Lowest level of a double bend of a quantum well with 200 meV barriers

In this cross-section the outer rectangles reach to infinity. The inner columns are 6, 5 and 5 nm wide, and the inner row is 6 nm high.

  1   [2]   3    4    5
  6   [7]  [8]  [9]  10
 11   12   13  [14]  15

Brackets mark the well material, with V = 0 and effective mass m = 0.2. Elsewhere V = 200 meV and m = 0.22. Bound the lowest level E of −∇·c∇ + V in the plane, where c = (38.1/m) meV·nm², and its binding energy below the continuum of the quantum wells. Where is the coarse lower bound's slack?

Bounds, including those on the binding energy, are rounded outwards (lower ones down, upper ones up). Gaps and binding energies come from the printed bounds.

In meV and nm, c = 190.5 in the well and 173.2 outside. Motion along any one column or row costs at least that line's one-dimensional lowest level ε.

line | well widths | ε ≥
column 1, 6, 11 | no well | 200
column 2, 7, 12 | unbounded | 0
column 3, 8, 13 | 6 nm | 28.7
column 4, 9, 14 | unbounded | 0
column 5, 10, 15 | no well | 200
row 1, 2, 3, 4, 5 | 6 nm | 28.7
row 6, 7, 8, 9, 10 | 16 nm | 5.7
row 11, 12, 13, 14, 15 | 5 nm | 37.2

The outermost lines put the continuum's edge between 28.7310 and 28.7311. With ε as the potential along the other axis, and the smaller c throughout, the adiabatic bound is E ≥ 16.5 by columns and 18.3 by rows. Hard walls around a 6 nm strip give E ≤ 190.5×π²/36 ≤ 52.3, too high to show binding.

Hersch's method gives each shared border its own number p, and adds p∫ψ² over that border to the energy on one side and −p∫ψ² on the other, which changes nothing in total. Each rectangle then separates into intervals with these Robin coefficients at their ends (c∂ψ/∂n + pψ = 0), and E is at least the lowest rectangle's level. The table gives each interval's two coefficients and its ground state, with rounded constants and coordinates measured within the rectangle, and adds up the exact levels, each rounded down.

rectangle | x ends: ground state | y ends: ground state | level ≥
1 | (open, −172): exp(0.993x) | (−8, open): exp(−0.0462y) | 200 − 170.9 − 0.4 = 28.7
2 | (172, 130): sin(0.374x + 0.39) | (−16, open): exp(−0.0840y) | 26.7 − 1.4 = 25.3
3 | (−130, −62): cosh(0.753(5−x) − 0.52) | (−114, open): exp(−0.658y) | 200 − 98.2 − 75.1 = 26.7
4 | (62, 140): sin(0.378(5−x) + 0.44) | (−184, open): exp(−1.06y) | 200 + 24.7 − 195.5 = 29.2
5 | (−140, open): exp(−0.808x) | (−102, open): exp(−0.589y) | 200 − 113.2 − 60.1 = 26.7
6 | (open, −178): exp(1.03x) | (112, 8): sin(0.236y + 0.35) | 200 − 183.0 + 9.6 = 26.6
7 | (178, 8): sin(0.247x + 0.26) | (180, 16): sin(0.267y + 0.28) | 11.6 + 13.5 = 25.1
8 | (−8, 12): sin(0.0387(5−x) + 0.55) | (148, 114): sin(0.361y + 0.43) | 0.2 + 24.7 = 24.9
9 | (−12, 178): sin(0.212(5−x) + 0.22) | (32, 184): sin(0.298(6−y) + 0.30) | 8.5 + 16.8 = 25.3
10 | (−178, open): exp(−1.03x) | (14, 102): sin(0.248(6−y) + 0.40) | 200 − 183.0 + 10.6 = 27.6
11 | (open, −132): exp(0.762x) | (open, −112): exp(0.647y) | 200 − 100.7 − 72.5 = 26.8
12 | (132, 36): sin(0.300x + 0.38) | (open, −180): exp(1.04y) | 200 + 15.6 − 187.1 = 28.5
13 | (−36, −88): cosh(0.521x − 0.42) | (open, −148): exp(0.855y) | 200 − 47.1 − 126.5 = 26.4
14 | (88, 172): sin(0.402(5−x) + 0.42) | (open, −32): exp(0.168y) | 30.7 − 5.4 = 25.3
15 | (−172, open): exp(−0.993x) | (open, −14): exp(0.0808y) | 200 − 170.9 − 1.2 = 27.9

Hence E ≥ 24.9, set by rectangle 8. Subdividing tightens this. Each row below uses the optimal p on its grid for the lower bound, and Rayleigh–Ritz with piecewise biquadratic functions for the upper one. Those end in exponential tails.

parts per inner side | per open side | numbers p | lower | upper | gap/binding | time
1 | 1 | 22 | 25.30 | 30.67 | 291% | 8 ms
2 | 2 | 104 | 26.43 | 27.12 | 37% | 20 ms
4 | 4 | 448 | 26.74 | 26.91 | 9.2% | 60 ms
8 | 8 | 1856 | 26.848 | 26.888 | 2.2% | 0.4 s
16 | 17 | 8068 | 26.8764 | 26.8862 | 0.53% | 2.9 s

It binds by 1.8448 to 1.8547 meV (the table divides by the first), where the adiabatic bound allows 10.5 and the certificate 3.9.

With undivided rectangles, the best p makes all 15 levels equal, and their Lagrange multipliers act as probabilities. On the best trial state the 15 inequalities have a total slack of 26.8862 − 25.30 ≈ 1.6. The shares, uncertified, are:

rectangle | multiplier | trial probability | slack
2 | 31.7% | 31.6% | 11.8%
7 | 25.1% | 30.0% | 18.5%
8 | 25.4% | 23.4% | 15.2%
9 | 9.6% | 8.8% | 6.5%
14 | 5.0% | 2.7% | 3.9%
3 | 1.2% | 1.4% | 34.0%
13 | 0.7% | 0.6% | 8.0%
1 | 0.6% | 0.6% | 0.1%
12 | 0.2% | 0.3% | 0.6%
4 | 0.1% | 0.1% | 1.3%
the other five together | 0.4% | 0.5% | 0.1%